Gap of a valence-bond solid of spins 3/2, 1 and 2

An infinite chain repeats the sites A, B, C, D, E, F, of spins 3/2, 1, 3/2, 3/2, 3/2, 2. H = Σhᵢ has 3P(5/2) on AB, 3P(5/2) on BC, 4P(2) + 4P(3) on CD, 4P(3) on DE, P(5/2) + P(7/2) on EF and P(5/2) + P(7/2) on FA, where P(J) projects two neighbours on total spin J. Bound the bulk gap Δ.

All bounds are rounded outwards (lower ones down, upper ones up). The percentage width comes from the printed bounds, as does the percentage after “at least”, which is rounded down.

The ground state Ω has n = 1, 1, 2, 1, 2, 2 spin-½ singlets on AB, BC, CD, DE, EF, FA, which caps J at 3/2, 3/2, 1, 2, 3/2, 3/2, and is unique by the AKLT argument. With x = Sᵢ·Sᵢ₊₁:
AB, BC: J = 1/2, 3/2, 5/2 has x = −5/2, −1, 3/2, so h = 3(2x + 5)(x + 1)/20
CD: J = 0, 1, 2, 3 has x = −15/4, −11/4, −3/4, 9/4, so h = −(4x + 15)(4x + 11)(x − 3)/90
DE: J = 0, 1, 2, 3 has x = −15/4, −11/4, −3/4, 9/4, so h = (4x + 15)(4x + 11)(4x + 3)/1440
EF, FA: J = 1/2, 3/2, 5/2, 7/2 has x = −9/2, −3, −1/2, 3, so h = −(2x + 9)(x + 3)(x − 4)/90

Upper bounds. The single mode ΣuᵢSᵢᶻΩ is orthogonal to Ω. Sᵢᶻ raises a bond's total spin J by at most 1, so the bond costs K|uᵢ − uᵢ₊₁|², with K the product of the top J's probability, the mean squared matrix element and the first penalty. Correlations are ⟨SᵢᶻSⱼᶻ⟩ = (Sᵢ+1)(Sⱼ+1)/3 times −n/(n+2) for each bond between.
bond | J: probability | squared element | K | −n/(n+2)
AB | 1/2: 4/9, 3/2: 5/9 | 3/2 → 5/2: 3/10 | 1/2 | −1/3
BC | 1/2: 4/9, 3/2: 5/9 | 3/2 → 5/2: 3/10 | 1/2 | −1/3
CD | 0: 3/8, 1: 5/8 | 1 → 2: 2/3 | 5/3 | −1/2
DE | 0: 1/6, 1: 5/12, 2: 5/12 | 2 → 3: 7/20 | 7/12 | −1/3
EF | 1/2: 1/2, 3/2: 1/2 | 3/2 → 5/2: 7/10 | 7/20 | −1/2
FA | 1/2: 1/2, 3/2: 1/2 | 3/2 → 5/2: 7/10 | 7/20 | −1/2
For uᵢ = (−1)ⁱ a cell has energy 79/5 and squared norm 3295/129, so Δ ≤ 0.619. Multiplying uᵢ by 2, 0, 1, −1, 2, 5 on A, B, C, D, E, F changes these to 2243/60 and 9835/86, so Δ ≤ 0.327. Optimizing a plane wave that alters Ω's matrix-product tensors on 1, 2, 3 sites (22, 81, 296 parameters, 0.3 s) gives Δ ≤ 0.324, 0.302, 0.299 at a phase per cell of 0. On 2 sites, waves with Sᶻ = 0, 1, 2 give 0.302, 0.302, 0.780.

On three sites the penalized spins of the two bonds overlap by 6j symbols. The lowest sectors of h₁ + h₂ with several states in which both bonds can be penalized:
sites | total spin | bond spins | overlaps | least nonzero level
ABC | 1 | 5/2 × 5/2 | [[1/10]] | 27/10
ABC | 2 | 5/2 × 5/2 | [[3/10]] | 21/10
ABC | 3 | 5/2 × 5/2 | [[3/5]] | 6/5
BCD | 1 | 5/2 × 2 | [[√5/10]] | 5E² − 35E + 57 = 0, E = (35 − √85)/10
BCD | 2 | 5/2 × 2,3 | [[√35/10,√2/10]] | (E − 4)(25E² − 175E + 189) = 0, E = (35 − √469)/10
BCD | 3 | 5/2 × 2,3 | [[2√5/5,√5/5]] | 4
CDE | 3/2 | 2,3 × 3 | [[√35/20], [1/20]] | 14/5
CDE | 5/2 | 2,3 × 3 | [[√10/5], [1/5]] | (E − 4)(25E² − 200E + 224) = 0, E = (20 − 4√11)/5
CDE | 7/2 | 2,3 × 3 | [[√3/2], [1/2]] | 4
DEF | 1 | 3 × 5/2 | [[√2/10]] | 25E² − 125E + 98 = 0, E = (25 − √233)/10
DEF | 2 | 3 × 5/2,7/2 | [[3√21/35,√7/35]] | 4/5
DEF | 3 | 3 × 5/2,7/2 | [[9√7/35,√70/35]] | (E − 1)(25E² − 125E + 48) = 0, E = (25 − √433)/10
EFA | 1 | 5/2 × 5/2 | [[3/10]] | 7/10
EFA | 2 | 5/2,7/2 × 5/2,7/2 | [[47/70,4√3/35], [4√3/35,1/35]] | (50E² − 65E + 14)(50E² − 135E + 84) = 0, E = (13 − √57)/20
EFA | 3 | 5/2,7/2 × 5/2,7/2 | [[23/35,6√10/35], [6√10/35,1/7]] | 4/5
FAB | 3/2 | 5/2 × 5/2 | [[3/10]] | 100E² − 400E + 273 = 0, E = (20 − √127)/10
FAB | 5/2 | 5/2,7/2 × 5/2 | [[6√14/35], [1/√35]] | (E − 1)(25E² − 100E + 42) = 0, E = (10 − √58)/5
FAB | 7/2 | 5/2,7/2 × 5/2 | [[3√105/35], [2√70/35]] | 1
Over all sectors, listed or not, the nonzero levels are at least 6/5 on ABC; 1.3343 on BCD; 1.3467 on CDE; 0.4191 on DEF; 0.2725 on EFA; 0.4768 on FAB. As H² ≥ Σ(hᵢ + hᵢ₊₁)² − Σhᵢ², and h² is at most its largest weight times h, H² ≥ γH holds with γ, set by DE, equal to 1.3467 + 0.4191 − 4, which is not positive.

Lower bounds. Let εₘ be the least nonzero level of m consecutive terms with open ends. Terms more than 1 apart commute, so their products are ≥ 0, and ‖h‖ ≤ 4. Squaring the block and adding its translates, as Knabe did, then gives Δ ≥ (mεₘ − 4)/(m − 1), which no length below makes positive. More flexibly, a semidefinite program makes Σᵢⱼhᵢhⱼ/(m − |i − j|) − γΣhᵢ/m + Y⊗1 − 1⊗Y ≥ 0 on the block, where Y acts on the excited states of m − 1 terms, within each total spin. Over all translates Y cancels and only distant products are missing, so H² ≥ γH and Δ ≥ γ.
m | largest matrix | εₘ ≥ | its total spin and sites | unknowns in Y | γ | seconds
2 | 4 | 0.2725 | 2, EFA | 9 | fails (≈ −0.68) | 0.07
3 | 12 | 0.2847 | 3/2, DEFA | 96 | 0.176 | 0.3
4 | 40 | 0.2858 | 5/2, DEFAB | 1030 | 0.274 | 2
5 | 110 | 0.2903 | 1, DEFABC | – | not run | 0.3
6 | 451 | 0.2930 | 5/2, DEFABCD | – | not run | 2

What mattered at m = 4. Each version of that inequality is limited by a worst block state (uncertified), whose products at distance 0, 1, … add up to about the best γ, in units of its energy. With Y = 0 it has 7, 49, 38, 6% of its energy on successive terms, whereas Y forces equal shares, on average over where the block starts.
version | % of its energy in the leading parts of h | products by distance | γ
Y = 0 | EF(5/2): 48, FA(5/2): 36, DE(3): 7, AB(5/2): 6, the rest: 3 | 1.325, −1.456, 0.124, 0.001 | none
no products beyond distance 1 | EF(5/2): 32, FA(5/2): 29, DE(3): 11, AB(5/2): 10, the rest: 18 | 1.9159, −1.8933 | 0.0225
full | EF(5/2): 44, FA(5/2): 43, AB(5/2): 5, DE(3): 5, the rest: 3 | 1.313, −1.131, 0.085, 0.008 | 0.274

So 0.274 ≤ Δ ≤ 0.299, a width of 8.4% of the upper bound. The bound from the best explicit u above is too high by at least 9.3%.